Sums of squares for the Kitaev ladder in a field

Each cell n ∈ ℤ has two spins ½, with Pauli matrices (Xₙ, Yₙ, Zₙ) and (X′ₙ, Y′ₙ, Z′ₙ), and

H = Σₙ [−X′ₙXₙ₊₁ − YₙY′ₙ₊₁ + 0.5 ZₙZ′ₙ − Zₙ − Z′ₙ].

Bound the ground-state energy per cell, e, by writing H as a constant plus squares.

Bounds are rounded outwards (lower ones down, upper ones up), but values after ≈ are rounded to the nearest. Gaps come from the printed numbers.

Term by term, e ≥ −4.5. Anticommuting terms do better: (−Y₁Y′₂ − X′₂X₃ − Z′₂)² = 3, which leaves −Z₁ and 0.5Z₁Z′₁, so e ≥ −1 − √3 − 0.5 ≥ −3.233.

A square A†A has a nonnegative mean, and a Pauli string's lies in [−1, 1]. Write ≃ for equality once summed over translates.
A = 3 − 2Z′₂ + Z₂Z′₂ − 2X′₂X₃ − 2Y₁Y′₂ has A†A = 22 − 4Z₂ − 12Z′₂ + 6Z₂Z′₂ − 12X′₂X₃ − 12Y₁Y′₂ ≃ 22 − 4Z₁ − 12Z′₁ + 6Z₁Z′₁ − 12X′₁X₂ − 12Y₁Y′₂.
The summand of H is then ≃ (1/12) A†A − 11/6 − (2/3) Z₁, so e ≥ −11/6 − 2/3 = −5/2 ≈ −2.5000.

A better choice:
B = 3X₁X′₁ + 4iY₁X′₁ − 2iX′₁Y′₂ has B†B = 29 − 24Z₁ − 16Y₁Y′₂.
C = 2X₂X′₂ + 12iX₂Y′₂ + 2iY₂X′₂ − 10Y₂Y′₂ − 7iX′₁Y′₂ has C†C = 301 − 248Z₂ − 88Z′₂ − 168X′₁X₂ + 88Z₂Z′₂ + 28X′₁X₂Z′₂ ≃ 301 − 248Z₁ − 88Z′₁ + 88Z₁Z′₁ − 168X′₁X₂ + 28X′₁X₂Z′₂.
D = 10 − 7Z′₂ − iX′₁Y₂ + 3Z₂Z′₂ − 6X′₂X₃ − 6Y₁Y′₂ has D†D = 231 − 42Z₂ − 140Z′₂ + 60Z₂Z′₂ − 120X′₂X₃ − 120Y₁Y′₂ − 6X′₁X₂Z′₂ ≃ 231 − 42Z₁ − 140Z′₁ + 60Z₁Z′₁ − 120X′₁X₂ − 120Y₁Y′₂ − 6X′₁X₂Z′₂.
The summand of H is then ≃ 0.0158 B†B + 0.00145 C†C + 0.00623 D†D − 2.33378 + 0.00046 Z₁ − 0.0002 Z′₁ − 0.0014 Z₁Z′₁ − 0.0088 X′₁X₂ + 0.0004 Y₁Y′₂ − 0.00322 X′₁X₂Z′₂, so e ≥ −2.34826, after subtracting the sizes of the leftover strings.

Matrix-product states of bond dimension χ give e ≤ −1.903 (χ = 2), −2.131 (χ = 4) and −2.136 (χ = 8 to 32). From its unrounded means, the best has ⟨B†B⟩ = 4.4, ⟨C†C⟩ = 34.6 and ⟨D†D⟩ = 13.2. With their weights these contribute 0.070 + 0.050 + 0.082 = 0.202 to its excess of about 0.212 over −2.34826, and the leftover strings the rest. The best product state found has −1.667, which puts the correlation energy at about 0.469. Gaps to −2.136 below are fractions of that.

A semidefinite program finds the best squares built from all strings, of limited length, in a window of sites (ordered 1, 1′, 2, …), with leftover terms of H bounded by their size:

most factors | most sites spanned | window | strings | e ≥ | gap | time
1 | 1 | 4 | 13 | −2.985 | 181% | 0.02 s
1 | 1 | 12 | 37 | −2.655 | 111% | 0.03 s
2 | 2 | 4 | 40 | −2.642 | 108% | 0.03 s
2 | 2 | 10 | 112 | −2.168 | 6.8% | 0.1 s
2 | 3 | 6 | 100 | −2.182 | 9.8% | 0.08 s
3 | 3 | 4 | 112 | −2.642 | 108% | 0.06 s
3 | 3 | 6 | 208 | −2.180 | 9.4% | 0.4 s
2 | 3 | 10 | 184 | −2.160 | 5.1% | 0.3 s
3 | 3 | 8 | 304 | −2.179 | 9.2% | 3 s
3 | 4 | 6 | 397 | −2.179 | 9.2% | 1 s
4 | 4 | 6 | 640 | −2.179 | 9.2% | 4 s

So −2.160 ≤ e ≤ −2.136. The lower bound comes from the row (2, 3, 10), by a separate certificate that is not printed. The row (2, 3, 10) falls from −2.160 to −2.238 when the squares may not use Y′ₙ anywhere, −2.238 without Yₙ, −2.193 without Z′ₙXₙ₊₁, −2.193 without X′ₙZₙ₊₁, −2.179 without X′ₙ, −2.179 without Xₙ, −2.162 without XₙZ′ₙ and −2.162 without ZₙX′ₙ. Other strings, which it uses no more than these, were not tested.

uncertified mean | best row's optimum | trial state
X′ₙXₙ₊₁ | 0.503 | 0.479
YₙY′ₙ₊₁ | 0.522 | 0.479
ZₙZ′ₙ | 0.379 | 0.461
Zₙ | 0.663 | 0.704
Z′ₙ | 0.663 | 0.704
X′ₙXₙ₊₁Z′ₙ₊₁ | 0.379 | 0.365